Three charges in a plane: finding a lower bound with a short, complete proof

Particles 1 and 2 move in the xy plane with masses 1 and 4 and charges −1 and −1, around a fixed particle 3 of charge 1.5. The distances of 1 and 2 from 3 are a and b, and from each other u. Throughout, ∇² stands for Σ∇ᵢ²/mᵢ and ∇f·∇g for Σ∇ᵢf·∇ᵢg/mᵢ, summed over the moving particles. E is the ground-state energy. In units with ħ = 1, in which the Coulomb energy of unit charges at unit distance is 1,
  H = −∇²/2 + V, with V = −3/(2a) − 3/(2b) + 1/u.
A large variational calculation gives E ≈ −18.6015 (computed), and the continuum starts at −18. The task is to prove a lower bound without a basis set.

The configurations are |a − b| ≤ u ≤ a + b. The cosines of the triangle's angles at 1, 2 and 3 are c₁ = (a² + u² − b²)/(2au), c₂ = (b² + u² − a²)/(2bu) and c = (a² + b² − u²)/(2ab). The lowest state is unique and has no nodes, so it is a function of a, b and u. With Δ = ∇²,
  |∇a|² = 1, |∇b|² = 1/4, |∇u|² = 5/4, ∇a·∇b = 0, ∇a·∇u = c₁, ∇b·∇u = c₂/4, Δa = 1/a, Δb = 1/(4b), Δu = 5/(4u).

The local energy of φ = exp(−S) is
  W = Hφ/φ = V + ΔS/2 − |∇S|²/2.
For any state ψ of this form, integration by parts gives ⟨ψ|H − W|ψ⟩ = ∫|∇ψ − ψ∇φ/φ|²/2 ≥ 0, so E ≥ inf W (Barta's inequality). Here S must be finite inside the region. It may have cusps, but no kink across a surface, which would add a delta function to W. To be checked by hand, the proof must be short, so allow at most 50 terms in the numerator of W minus a constant, as one fraction in a, b and u. Limits are for ε → 0⁺. Proved bounds are rounded outwards.

A beam search adds simple terms to S one at a time, within that limit, with constants sized from the variational calculation. At each step it keeps up to three forms of S, judged by their gap to the computed E and the length of the numerator, and in all it tries about 100. The steps below retrace the start of the winning form, and show in hindsight that all but the last fall short of the final bound. Each new term is compared with others that are picked afterwards, from those that do clearly worse, or from the best few of those that are too long for the search.

Start with S = αa + βb, for which
  W = (α − 3)/(2a) + (β − 12)/(8b) + 1/u − α²/2 − β²/8.
A search over simple configurations finds a few that bound inf W from above.
  At a = 1/ε, b = ε, u = 1/ε + ε (particle 2 at 3, particle 1 far away, in line on opposite sides of 3), εW tends to C₁ = β/8 − 3/2, which must not be negative.
  At a = ε, b = 0.1, u = 0.1 + ε (particle 1 at 3, in line on opposite sides of 3), εW tends to C₂ = α/2 − 3/2, which must not be negative.
  At a = 1/ε, b = 2/ε, u = 1/ε (both far away, in line on the same side of 3), W tends to W₁ = −α²/2 − β²/8.
So inf W ≤ W₁ + 20C₁ + 5C₂ = −α²/2 − β²/8 + 5α/2 + 5β/2 − 75/2 = −175/8 − (2α − 5)²/8 − (β − 10)²/8. Whatever the coefficients, that is at most −21.8.

Some candidates for a term γf, with all the coefficients optimized (computed):
  f | terms in the numerator | best γ | inf W
  bu/(0.5 + b + u)² | 105 | no gain (meaning under about 1% of what is left to gain)
  u² | 11 | no gain
  ab/(a + b) | 16 | 1.1 | −20.7
  (u − a)/(0.2 + b) | 47 | no gain
  (b − u)²/(1 + b + u)² | 112 | no gain
Another candidate within the limit, ab/(a + b + u), does better at this step. But the winning form has f = ab/(a + b), for which Δf = (a − b)(a³ − 4b³)/(4ab(a + b)³), so that S = αa + βb + γab/(a + b).
The winning form has one more term, ln(0.5 + a), which raises inf W to about −19.9 (computed). But no short proof is found beyond this step, so stop here.
This step's optimum has α ≈ 2.31, β ≈ 10.9 and γ ≈ 1.06. To leave room to round the coefficients, aim for E ≥ −21.

Round the coefficients to fractions one at a time, optimizing the rest again. Repeat with larger denominators, and keep the shortest proof found. With S = 7a/3 + 11b + ab/(a + b),
  ∂S/∂a = 7/3 + b/(a + b) − ab/(a + b)² = (7a² + 14ab + 10b²)/(3(a + b)²)
  ∂S/∂b = 11 + a/(a + b) − ab/(a + b)² = (12a² + 22ab + 11b²)/(a + b)²
  ∂S/∂u = 0
  ΔS = 7/(3a) + 11/(4b) + a/(4b(a + b)) + b/(a(a + b)) − 3a/(4(a + b)²) − 3b/(a + b)² + 5ab/(2(a + b)³)
Multiply W + 21 by D = 72abu(a + b)⁴, which is positive, one part at a time:
  D(V + 21) = 72a⁵b − 108a⁵u + 288a⁴b² − 540a⁴bu + 432a³b³ − 1080a³b²u + 288a²b⁴ − 1080a²b³u + 72ab⁵ − 540ab⁴u − 108b⁵u + 1512a⁵bu + 6048a⁴b²u + 9072a³b³u + 6048a²b⁴u + 1512ab⁵u
  DΔS/2 = 108a⁵u + 480a⁴bu + 921a³b²u + 864a²b³u + 435ab⁴u + 120b⁵u
  D|∇S|²/2 = 4abu(7a² + 14ab + 10b²)² + 9abu(12a² + 22ab + 11b²)²
    = 1492a⁵bu + 5536a⁴b²u + 8076a³b³u + 5476a²b⁴u + 1489ab⁵u
  N = D(W + 21) = 72a⁵b + 288a⁴b² − 60a⁴bu + 432a³b³ − 159a³b²u + 288a²b⁴ − 216a²b³u + 72ab⁵ − 105ab⁴u + 12b⁵u + 20a⁵bu + 512a⁴b²u + 996a³b³u + 572a²b⁴u + 23ab⁵u
Take out squares, and factors that can't be negative in any configuration:
  N = b²(7a² + 10ab + 11bu)(b − 2a)² + ab(60a³ + 159a²b + 260ab² + 61b³)(a + b − u) + 12a⁵b + 41a⁴b² + a³b³ + ab⁵ + b⁵u + 20a⁵bu + 512a⁴b²u + 996a³b³u + 572a²b⁴u + 23ab⁵u
In the final forms, every term is a product of squares and of factors that are nonnegative in the allowed ranges, so W ≥ −21 everywhere, and E ≥ −21.